The mixture A₅B₂C in a three-dimensional trap, with Gaussian forces

Five bosons A of mass 4, two bosons B of mass 1 and one particle C of mass 3 move in ℝ³, each with p²/2m + ½mx² (ħ = ω = 1). A pair at distance r has V = 0 for AA, V = 0.8 exp(−r²/2.25) for AB, V = 0.2 exp(−r²/2.25) for AC, V = 0 for BB and V = 0.8 exp(−r²/2.25) for BC. E is the ground-state energy.

Bounds, including those on the pairs' levels, are rounded outwards (lower ones down, upper ones up); a tiny safety margin can shift even round values. The gap and percentages come from the printed numbers.

The total mass is 20 + 2 + 3 = 25. Post's identity makes H − 3/2 a sum of pair terms ½wp² + ½kr² + V, with k = mm′/25 and w = (m + m′)²/(25mm′). Bazley's projection certifies their levels.
pair | number | k | w | √(wk) | first order | level ≥
AA | 10 | 16/25 | 4/25 | 0.3200 | 0.4800 + 0 | 0.4799
AB | 10 | 4/25 | 1/4 | 0.2000 | 0.3000 + 0.4123 | 0.6142
AC | 5 | 12/25 | 49/300 | 0.2800 | 0.4200 + 0.1415 | 0.5590
BB | 1 | 1/25 | 4/25 | 0.08000 | 0.1200 + 0 | 0.1199
BC | 2 | 3/25 | 16/75 | 0.1600 | 0.2400 + 0.3980 | 0.5182
So E ≥ 1.5 + 10 × 0.4799 + 10 × 0.6142 + 5 × 0.5590 + 0.1199 + 2 × 0.5182 = 16.3923.

The internal kinetic energy of A₅ and B₂ can be reshared, since any normalized mix of pᵢ − P/N, pⱼ − P′/N′ and two species' relative momentum is conjugate to r, with P and P′ their total momenta. A share s from N bosons of total mass M gives like pairs w = 4s/M, and n unlike pairs √w = Σ√(s(N − 1)²/Mn) + √((M + M′)²/25MM′n). A gives 0.867 (was 4/5) to AA, 0.029 (was 2/25) to AB and 0.104 (was 3/25) to AC; B gives 0.683 (was 4/5) to AB, 0.207 (was 2/25) to BB and 0.11 (was 3/25) to BC (0.43 s to optimize).
pair | w, rounded down | √(wk) | first order | level ≥
AA | 0.867 × 1/5 ≥ 0.17340 | 0.3331 | 0.4997 + 0 | 0.4996
AB | [√(0.029 × 2/25) + √(0.683 × 1/20) + √(121/2500)]² ≥ 0.20517 | 0.1812 | 0.2718 + 0.4340 | 0.5978
AC | [√(0.104 × 4/25) + √(529/7500)]² ≥ 0.15569 | 0.2734 | 0.4101 + 0.1426 | 0.5501
BB | 0.207 × 2 ≥ 0.41400 | 0.12869 | 0.1930 + 0 | 0.1930
BC | [√(0.11 × 1/4) + √(1/12)]² ≥ 0.20657 | 0.15744 | 0.2362 + 0.4016 | 0.5159
Now E ≥ 1.5 + 10 × 0.4996 + 10 × 0.5978 + 5 × 0.5501 + 0.1930 + 2 × 0.5159 = 16.4493.

From above take exp(−½Σar²), with a = 0.65 for AA, 0.078 for AB, 0.44 for AC, 0.05 for BB and 0.042 for BC. A pair has ⟨r²⟩ = (3/2)R and ⟨exp(−r²/2.25)⟩ = (1 + R/2.25)^(−3/2), where R is its resistance in a network of conductances a. Modes within A have stiffness 5 × 0.65 + 2 × 0.078 + 1 × 0.44 = 3.846 and within B have stiffness 5 × 0.078 + 2 × 0.05 + 1 × 0.042 = 0.532. Energies are rounded up.
pair | R | (3/4)a(1/m + 1/m′) | (3/4)kR | ⟨V⟩ | all such pairs
AA | 2/3.846 ≈ 0.52002 | 0.24375 | 0.24961 | 0 | 4.93360
AB | (4/5)/3.846 + (1/2)/0.532 + 1/0.86091 ≈ 2.30942 | 0.07313 | 0.27714 | 0.27734 | 6.27610
AC | (4/5)/3.846 + 1/2.276 ≈ 0.6474 | 0.19250 | 0.23307 | 0.13687 | 2.81220
BB | 2/0.532 ≈ 3.7594 | 0.07500 | 0.11279 | 0 | 0.18779
BC | (1/2)/0.532 + 1/0.65984 ≈ 2.4554 | 0.04200 | 0.22099 | 0.26453 | 1.05504
With the centre of mass, E ≤ 16.7648.

So 16.4493 ≤ E ≤ 16.7648. The gap 0.3155 is 7.9% of the trial state's Σ|⟨V⟩| = 3.99, and resharing closed 15% of Post's. Gaussians of the unrounded widths overshoot the reshared levels by totals of 0.0010 for AA, 0.2331 for AB, 0.0010 for AC, 0.0024 for BB and 0.0654 for BC, leaving 0.0126 for the trial state's extra kinetic energy and rounding.

Changing only AB gives:
V for AB | A's share to AB | Post | reshared | upper
−0.8 exp(−r²/2.25) | 0.212 | 8.425 | 8.637 | 8.985
0.4 exp(−r²/2.25) | 0.041 | 15.071 | 15.103 | 15.255
1.6 exp(−r²/2.25) | 0.035 | 17.976 | 18.019 | 19.159